Alignment of ZnF₂ in 30 GW/cm²

Treat ZnF₂ as a rigid linear rotor with B = 4.397 GHz. A nonresonant laser of 30 GW/cm², polarized linearly, acts on its polarizability anisotropy of 1.5 Å³ (B3LYP/def2-TZVPPD). The coupling is 0.3163 GHz per Å³·GW/cm². In units of B, rounded, with constants dropped and nuclear spin ignored,

H = J² − 3.24 cos²θ,

where θ is the angle between axis and field. The angular momentum J has projection M = 1 on the field. Bound the lowest energy E in this sector, and its ⟨cos²θ⟩. All claims are about this model, not about experiment.

Bounds, including derived ones and the tabulated min U and max U, are rounded outwards (lower ones down, upper ones up). Slacks come from the printed numbers.

Put c = cos θ and write the state's θ dependence as (1 − c²)^(1/2)f(c). Then H takes f to −(1 − c²)f″ + 4cf′ + (2 − 3.24c²)f. Dropping the derivatives gives E ≥ −1.24, from c = −1. The field-free state f = 1 has ⟨c⟩ = 0 and ⟨c²⟩ = 0.2, so E ≤ 1.35200.

For f = exp(∫W dc) the local energy is

U = 2 − 3.24c² + 4cW − (1 − c²)(W′ + W²),

and Barta's inequalities put E between its least and greatest values on [−1, 1]. The least is concave in W, so finding a good polynomial W is a convex problem.

W = 0.7c gives U = 1.3 − 0.23c² + 0.49c⁴, with minima 1.2730 at c = ±0.48.

W = 0.69994c − 0.06557c³ gives U ≈ 1.30006 − 0.033506c² + 0.122716c⁴ − 0.09609c⁶ + 0.004299c⁸, with minima 1.29744 at c = ±0.41 and 1.29748 at c = ±1.

W = 0.700349c − 0.07569c³ + 0.0108c⁵ gives U ≈ 1.299651 − 0.00167372c² + 0.01267755c⁴ − 0.02967535c⁶ + 0.02249142c⁸ − 0.00175154c¹⁰ + 0.00011664c¹², with minima 1.2995828 at c = ±0.31 and 1.2995836 at c = ±0.79.

In the table, Ritz's upper bound uses a polynomial f of one degree more than W. Degree 25 gives E ≤ 1.29964456, which is 0.0524 below the field-free state's energy. Slack is the distance from min U up to that bound, relative to 0.0524. The moments are those of the dual optimum, an uncertified distribution on the lowest points of U.

degree of W | min U | slack | max U | Ritz | ⟨c²⟩ | time
1 | 1.273 | 51% | 1.56 | 1.29978 | 0.253 | 40 ms
3 | 1.2974 | 4.3% | 1.3049 | 1.29964461 | 0.236 | 60 ms
5 | 1.299582 | 0.12% | 1.3019 | 1.29964456 | 0.234 | 100 ms
7 | 1.2996400 | 0.0087% | 1.299678 | 1.29964456 | 0.234 | 100 ms

The state of degree 25 has ⟨c²⟩ = 0.234. Altogether 1.2996400 ≤ E ≤ 1.29964456, or about 5.715 GHz for ZnF₂. Ritz's bound is at least as close as Barta's in every row.

E is concave in the coupling x = 3.24 of cos²θ, with slope −⟨cos²θ⟩. Lower bounds on either side (each from its own W), with the Ritz bound at x (rounded up), therefore enclose the slope. W of degree 1 gives E ≥ 1.516 at x = 2.24 and E ≥ 1.01 at 4.24, so (1.516 − 1.3)/1 ≤ ⟨cos²θ⟩ ≤ (1.3 − 1.01)/1, or 0.216 ≤ ⟨cos²θ⟩ ≤ 0.290. W of degree 3 gives E ≥ 1.3676 at x = 2.94 and E ≥ 1.226 at 3.54, so (1.3676 − 1.2997)/0.3 ≤ ⟨cos²θ⟩ ≤ (1.2997 − 1.226)/0.3, or 0.226 ≤ ⟨cos²θ⟩ ≤ 0.246. W of degree 7 gives E ≥ 1.306646 at x = 3.21 and E ≥ 1.292622 at 3.27, so (1.306646 − 1.299645)/0.03 ≤ ⟨cos²θ⟩ ≤ (1.299645 − 1.292622)/0.03, or 0.23336 ≤ ⟨cos²θ⟩ ≤ 0.23410.

Gaps and ratios use the printed bounds unless stated. Intermediate decimals and uncertified values are each rounded from full precision. The final lower bound is the table's at degree 7.